Temple and Schur bounds for Ni₂Mn₂ as a cubane

Sites 1, 3 are Ni²⁺ (s = 1); sites 2, 4 are Mn²⁺ (s = 5/2). H = Σ J Sᵢ·Sⱼ over 6 bonds (model values, cm⁻¹):
J = 16 on 1–2, 3–4
J = 12 on 1–4, 2–3
J = 8 on 1–3
J = 3 on 2–4
Bound E(S), the lowest energy of total spin S, and find the ground state's spin.

Bounds are rounded outwards (lower ones down, upper ones up), and the squared elements w and the terms of Schur's sum are rounded up. Errors and differences come from the printed numbers.

With S(…) summing spins, H is H₀ = 8 S₁·S₃ + 3 S₂·S₄ + 12 S(1,3)·S(2,4) plus V = 4 S₁·S₂ + 4 S₃·S₄. If S(1,3) and S(2,4) have spins a and b, H₀ has Kambe's levels ε = −2 a(a+1) − 4.5 b(b+1) + 6 S(S+1) − 42.25. Piece by piece,
  4 S₁·S₂ ≥ −4×1×(5/2 + 1) = −14
  4 S₃·S₄ ≥ −4×1×(5/2 + 1) = −14
So V ≥ −14 − 14 = −28.

By Weyl, a sector's nth level is at least its nth ε − 28; ρ is this bound for n = 2. Its first Kambe state has ⟨H⟩ = η ≥ E, where each bond of V adds J × projection factors × the dot product of the groups it joins. V's squared elements w to other states follow from 6j symbols, and only nonzero ones are listed. Temple gives E ≥ η − Σw/(ρ − η) if η < ρ. The Schur complement gives E ≥ L if L < ρ and Σ w/(ε − 28 − L) ≤ η − L.

S = 3, 9 multiplets: (a, b) = (2, 5) at ε = −117.25, (2, 4) at −72.25, (1, 4) at −64.25, (2, 3) at −36.25, …
  η = −117.25 + 4×(1/2)×(1/2)×(−12) + 4×(1/2)×(1/2)×(−12) = −141.25, and ρ = −100.25.
  To (1, 4) at −64.25: w = (4 + 4)²×55/72 < 48.89
  Temple: E ≥ −141.25 − 48.89/41 ≥ −142.443.
  Schur: L = −142.229 works, as 48.89/49.979 ≤ 0.9783 ≤ 0.979.

S = 2, 9 multiplets: (a, b) = (2, 4) at ε = −108.25, (2, 3) at −72.25, (1, 3) at −64.25, (2, 2) at −45.25, …
  η = −108.25 + 4×(1/2)×(1/2)×(−10) + 4×(1/2)×(1/2)×(−10) = −128.25, and ρ = −100.25.
  To (1, 3) at −64.25: w = (4 + 4)²×10/7 < 91.43
  Temple: E ≥ −128.25 − 91.43/28 ≥ −131.516.
  Schur: L = −130.633 works, as 91.43/38.383 ≤ 2.3821 ≤ 2.383.

Diagonalization certifies −141.98380 ≤ E(3) ≤ −141.98379. Errors from that upper end, relative to η − E ≈ −141.25 + 141.98379 = 0.73379, with Schur and Ritz keeping the lowest Kambe states exactly:
  Weyl: ≥ −145.25 (445%)
  Temple: ≥ −142.443 (63%)
  1 to 2 states: ≥ −142.229 (33%), ≤ −141.25 (100%)
  3 states: ≥ −141.9875 (0.51%), ≤ −141.971 (1.7%)
  5 states: ≥ −141.9873 (0.48%), ≤ −141.972 (1.6%)
  8 states: ≥ −141.98380 (<0.01%), ≤ −141.98379 (<0.01%)
Second-order perturbation theory, −141.25 − 48.89/53 ≈ −142.172, is too low by 26% of η − E.

For other spins Weyl gives E(1) ≥ −124.25 from (2, 3), E(0) ≥ −109.25 from (2, 2), E(4) ≥ −97.25 from (2, 5), and no less for the rest. So S = 3 is lowest, by between −130.633 + 141.98379 = 11.35079 and −128.25 + 141.9838 = 13.7338 cm⁻¹.